Critical couplings of the hard sphere with a van der Waals tail, from Birman–Schwinger traces

In the continuum in three dimensions, H = −∇² − g v(r) (ħ = 1, mass ½), with v(r) = 1/r⁶ outside a hard core at r = 1, where the wavefunction vanishes. Bound states with ℓ = 3 appear at couplings g₁ < g₂ < …. Bound the first two from the sums Tₙ = Σⱼ gⱼ⁻ⁿ, then repeat for ℓ = 4 and for ℓ = 5.

Bounds are rounded outwards (lower ones down, upper ones up). Percentages come from the printed numbers.

At zero energy the decaying radial function is f/r⁴, with f″ − 6f′/r = −g v f and f(∞) = 1. It fits the core when the Jost function D(g) = f(1) vanishes. In f = Σ(−g)ⁿfₙ, with f₀ = 1, the step from v fₙ to fₙ₊₁ turns r^(−p) into r^(2−p)/((p − 2)(p + 5)). With D = Σ(−g)ⁿdₙ:

v f₀ = 1/r⁶
f₁ = 1/(44r⁴)
d₁ = 1/44 ≈ 0.02272727
v f₁ = 1/(44r¹⁰)
f₂ = 1/(5280r⁸)
d₂ = 1/5280 ≈ 0.0001893939
v f₂ = 1/(5280r¹⁴)
f₃ = 1/(1203840r¹²)
d₃ = 1/1203840 ≈ 8.306752×10⁻⁷
d₄ = 1/443013120, d₅ = 1/239227084800, d₆ = 1/177984951091200

Decimals are shown rounded, and later steps use unrounded values. D is the determinant Π(1 − g/gⱼ) of a positive kernel, so T₁ = d₁, T₂ = d₁T₁ − 2d₂, and so on by Newton's identities:

T₂ = 1/1936 − 1/2640 = 1/7260 ≈ 0.0001377410
T₃ = 1/319440 − 1/232320 + 1/401280 = 1/758670 ≈ 1.318096×10⁻⁶
T₄ = 1/33381480 − 1/38332800 + 1/52968960 − 1/110753280 = 79/5758305300 ≈ 1.371931×10⁻⁸
T₅ ≈ 1.461803×10⁻¹⁰, T₆ ≈ 1.569208×10⁻¹²

Positivity means Tₙ^(−1/n) < g₁ < Tₙ₋₁/Tₙ. By Bonferroni's inequalities, the first zero of D cut off at order n is a lower bound for odd n and an upper one for even n. A validated node count gives 92.7975 < g₁ < 92.7976, and brackets give each printed bound's relative error, from the middle of that interval.

n | Tₙ^(−1/n) | Tₙ₋₁/Tₙ | zero at order n
1 | 44.0 (53%) | none | 44.0 (53%)
2 | 85.2 (8.2%) | 165.0 (78%) | none
3 | 91.2 (1.7%) | 104.5 (13%) | 76.2 (18%)
4 | 92.39 (0.44%) | 96.1 (3.6%) | none
5 | 92.68 (0.13%) | 93.9 (1.2%) | 91.83 (1.0%)
6 | 92.765 (0.035%) | 93.16 (0.39%) | 92.90 (0.11%)

Four traces also define a 2×2 Ritz problem, (T₁ − gT₂)(T₃ − gT₄) = (T₂ − gT₃)², or g² − 855g + 72105 = 0. Its roots G₁ ≈ 94.857 and G₂ ≈ 760.14 give g₁ ≤ 94.9, 1.6 times closer than T₃/T₄, and g₂ ≤ 761. Taking G₂⁻⁴ ≈ 3.00×10⁻¹² out of T₄ raises that trace's bound from 92.3989 to g₁ ≥ 92.4039, which removes 1.3% of its error. Taking G₁⁻² ≈ 0.00011114 out of T₂ gives g₂ ≥ 193, which is 26% below the node count's g₂ ≈ 260.71.

For ℓ = 4, the divisor is (p − 2)(p + 7):
v f₀ = 1/r⁶
f₁ = 1/(52r⁴)
d₁ = 1/52 ≈ 0.01923077
v f₁ = 1/(52r¹⁰)
f₂ = 1/(7072r⁸)
d₂ = 1/7072 ≈ 0.0001414027
v f₂ = 1/(7072r¹⁴)
f₃ = 1/(1782144r¹²)
d₃ = 1/1782144 ≈ 5.611219×10⁻⁷
d₄ = 1/712857600
T₂ = 1/2704 − 1/3536 = 1/11492 ≈ 0.00008701706
T₃ = 1/597584 − 1/367744 + 1/594048 = 1/1568658 ≈ 6.374876×10⁻⁷
T₄ = 1/81570216 − 1/81271424 + 1/92671488 − 1/178214400 = 89/17333670900 ≈ 5.134515×10⁻⁹
Then g² − 1071g + 116025 = 0, so 118.14 ≤ g₁ ≤ 122.3 and, from T₂, 222 ≤ g₂ ≤ 949.

For ℓ = 5, the divisor is (p − 2)(p + 9):
v f₀ = 1/r⁶
f₁ = 1/(60r⁴)
d₁ = 1/60 ≈ 0.01666667
v f₁ = 1/(60r¹⁰)
f₂ = 1/(9120r⁸)
d₂ = 1/9120 ≈ 0.0001096491
v f₂ = 1/(9120r¹⁴)
f₃ = 1/(2517120r¹²)
d₃ = 1/2517120 ≈ 3.972794×10⁻⁷
d₄ = 1/1087395840
T₂ = 1/3600 − 1/4560 = 1/17100 ≈ 0.00005847953
T₃ = 1/1026000 − 1/547200 + 1/839040 = 1/2949750 ≈ 3.390118×10⁻⁷
T₄ = 1/176985000 − 1/155952000 + 1/151027200 − 1/271848960 = 11/5044072500 ≈ 2.180778×10⁻⁹
Then g² − 1311g + 176985 = 0, so 146.3 ≤ g₁ ≤ 152.9 and, from T₃, 257 ≤ g₂ ≤ 1159.

In these two cases node counts give g₁ ≈ 118.86 and 147.53, and g₂ ≈ 306.79 and 355.65, so g₂/g₁ goes from 2.81 to 2.58 and 2.41. Bargmann's 1/T₁ now falls short of g₁ by 56% and 59%, and T₂^(−1/2) by 9.8% and 11%. Since 152.9 < 193, the first ℓ = 5 level binds before the second ℓ = 3 level.